The lowest energy per electron in the attractive Hubbard model on a chain with four-rings and three sites per cell

Spin-½ electrons move on an infinite one-dimensional lattice with sites A, B and C in each cell. Each cell's bonds, with the far end's cell offset in brackets, are of three types:
  α: A–B, A–B(1)
  β: A–C
  γ: A–C(1), C–A(1)
Coordination numbers are 5 for A, 2 for B, and 3 for C.

  H = −Σ_bonds t T_ij + Σ_sites U d_i,

with T_ij = Σ_σ (c†_iσ c_jσ + h.c.), n_i = n_i↑ + n_i↓ and d_i = n_i↑ n_i↓. Here t = 1 and U = −4. What is the least x = x_c for which H + xN ≥ 0 at every electron number N? Then −x_c is the infimum of the energy per electron.

Bounds are rounded outwards (lower ones down, upper ones up), and Lanczos's values of Δ up; a tiny safety margin can shift even round values. Percentages come from the printed bounds.

A lower bound on x_c. A pair of energy Δ shows that x_c ≥ −Δ/2. At wave number k the one-electron levels solve ε³ − (5 + 6 cos k + 2 cos 2k)ε = 0. Apply 3 c†_A↑ c†_A↓ + c†_B↑ c†_B↓ + 2 c†_C↑ c†_C↓, summed over the cells R with phase exp(ikR) at k = 0, to the empty lattice. Lanczos's recursion from this state has the diagonal elements −4, 0, −12/15809, ≈0.0023956, ≈0.0035450 and squared couplings 107/7, 15809/749, ≈11.059, ≈12.257. Numbers marked ≈ are rounded from exact fractions, which the later steps use. Two vectors give Δ = −2 − √(4 + 107/7) ≤ −6.3915, and further ones −7.3809, −7.6286 and −7.7051.
A larger basis has every configuration, up to translation, that H reaches in a few steps from a pair within one site. With 155 of them, the lowest Δ is about −7.763 at k = 0, −7.649 at π/6, −7.325 at π/3, −6.845 at π/2, −6.339 at 2π/3, −6.117 at 5π/6 and −6.125 at π. At k = 0 the proved bounds are:
steps | configurations | x_c is at least
1 | 13 | 3.1961
2 | 31 | 3.6947
3 | 47 | 3.8262
4 | 67 | 3.8647
6 | 103 | 3.8794
9 | 155 | 3.8812
12 | 211 | 3.8813
One electron at k = 0 has energy at most −3.6055, so x_c ≥ 3.6055, which is no better.

An upper bound. Spread the terms of one cell of H + xN over equivalent places in a cluster operator h, or in several (I, II, …). The whole is then a positive sum of symmetric copies of these, so if the empty state is lowest in each, it is an exact ground state. The table has the least x for which this was proved, with each type of term's total shared equally and with the shares optimized. In equal sharing, each of several clusters counts once for every symmetric copy that it has per cell. Sites are named by position, so B1 is site B of cell 1.
row | sites | bonds | equal weights | optimized | excess over 3.8813 | seconds
(a) | A0 C0; A0 B0; A0 C1 | 1β; 1α; 1γ | 5.001 | 4.704 | 21% | <0.1
(b) | A0 B0 C0; A0 B1 C1 | 1α 1β; 1α 1γ | 5.459 | 4.581 | 18% | 0.1
(c) | A0 C0 A1; A0 A1 B1 | 1β 1γ; 2α | 4.828 | 4.418 | 14% | 0.1
(d) | A0 C0 A1 B1 | 2α 1β 1γ | 4.528 | 4.343 | 12% | <0.1
(e) | A0 C0 A1 B1 C1 | 2α 2β 2γ | 4.249 | 4.249 | 9.5% | <0.1
(f) | A0 A1 B1 C1 A2 | 2α 1β 2γ | 4.334 | 4.211 | 8.5% | 0.1
(g) | A0 B0 C0 A1 B1 C1 | 3α 2β 2γ | 4.294 | 4.215 | 8.6% | 0.4
(h) | A0 A1 B1 C1 A2 B2 | 4α 1β 2γ | 4.214 | 4.185 | 7.8% | 0.2
(i) | A0 C0 A1 B1 C1 A2 B2 | 4α 2β 3γ | 4.292 | 4.120 | 6.2% | 1

Row (a), with sites numbered from 1 as listed, has bonds β 12 in I, α 12 in II and γ 12 in III. At x = 4.71, take
  h on I = −T_12 − 2.055 d_1 − 0.699 d_2 + 1.603 n_1 + 1.253 n_2.
  h on II = −2 T_12 + 0.263 d_1 − 4 d_2 + 0.853 n_1 + 4.71 n_2.
  h on III = −2 T_12 − 2.208 d_1 − 3.301 d_2 + 2.254 n_1 + 3.457 n_2.
With 1, 2, … electrons the lowest levels are all positive: about 0.41, 0.004, 1.79, 2.96 on I; 0.003, 0.007, 4.47, 7.39 on II; 0.77, 0.006, 3.81, 5.91 on III. So x_c ≤ 4.71. The table's 4.704 has a separate certificate, not shown, with less rounded coefficients.

Row (b) has bonds α 12, β 13 in I and α 12, γ 13 in II. At x = 4.59, take
  h on I = −0.916 T_12 − T_13 − 1.527 d_1 − 2.074 d_2 − 1.163 d_3 + 1.719 n_1 + 2.223 n_2 + 1.446 n_3.
  h on II = −1.084 T_12 − 2 T_13 − 2.473 d_1 − 1.926 d_2 − 2.837 d_3 + 2.871 n_1 + 2.367 n_2 + 3.144 n_3.
The levels are all positive: about 0.35, 0.009, 1.50, 2.15, 4.45, 6.01 on I; 0.62, 0.01, 2.13, 2.93, 6.88, 9.53 on II. So x_c ≤ 4.59. The table's 4.581 has a separate certificate.

Row (f) has bonds α 13 23, β 24, γ 14 45. At x = 4.22, take
  h = −1.06 T_13 − 0.94 T_23 − T_24 − 1.316 T_14 − 0.684 T_45 − 2.224 d_1 − 1.683 d_2 − 0.093 d_5 − 4 d_3 − 4 d_4 + 2.158 n_1 + 1.66 n_2 + 0.402 n_5 + 4.22 n_3 + 4.22 n_4.
The levels are all positive: about 0.16, 0.01, 0.44, 0.73, 1.99, 2.26, 5.77, 7.15, 10.98, 13.32. So x_c ≤ 4.22. The table's 4.211 has a separate certificate.

Row (h) has bonds α 13 23 26 56, β 24, γ 14 45. At x = 4.19, take
  h = −0.882(T_13 + T_56)/2 − 1.118(T_23 + T_26)/2 − T_24 − 2(T_14 + T_45)/2 − 2.198(d_1 + d_5)/2 − 1.802 d_2 − 4(d_3 + d_6)/2 − 4 d_4 + 2.431(n_1 + n_5)/2 + 1.759 n_2 + 4.19(n_3 + n_6)/2 + 4.19 n_4.
The levels are all positive: about 0.26, 0.006, 0.78, 1.00, 2.00, 2.22, 4.02, 4.73, 6.60, 7.31, 11.10, 13.14. So x_c ≤ 4.19. The table's 4.185 has a separate certificate.

Row (i) is best, and equal weights reach only 4.214. Result: 3.8813 ≤ x_c ≤ 4.12. So no larger complex can lie more than 0.2387 per electron below the best of the trial states. The upper bound comes from row (i), by a separate certificate that is not shown.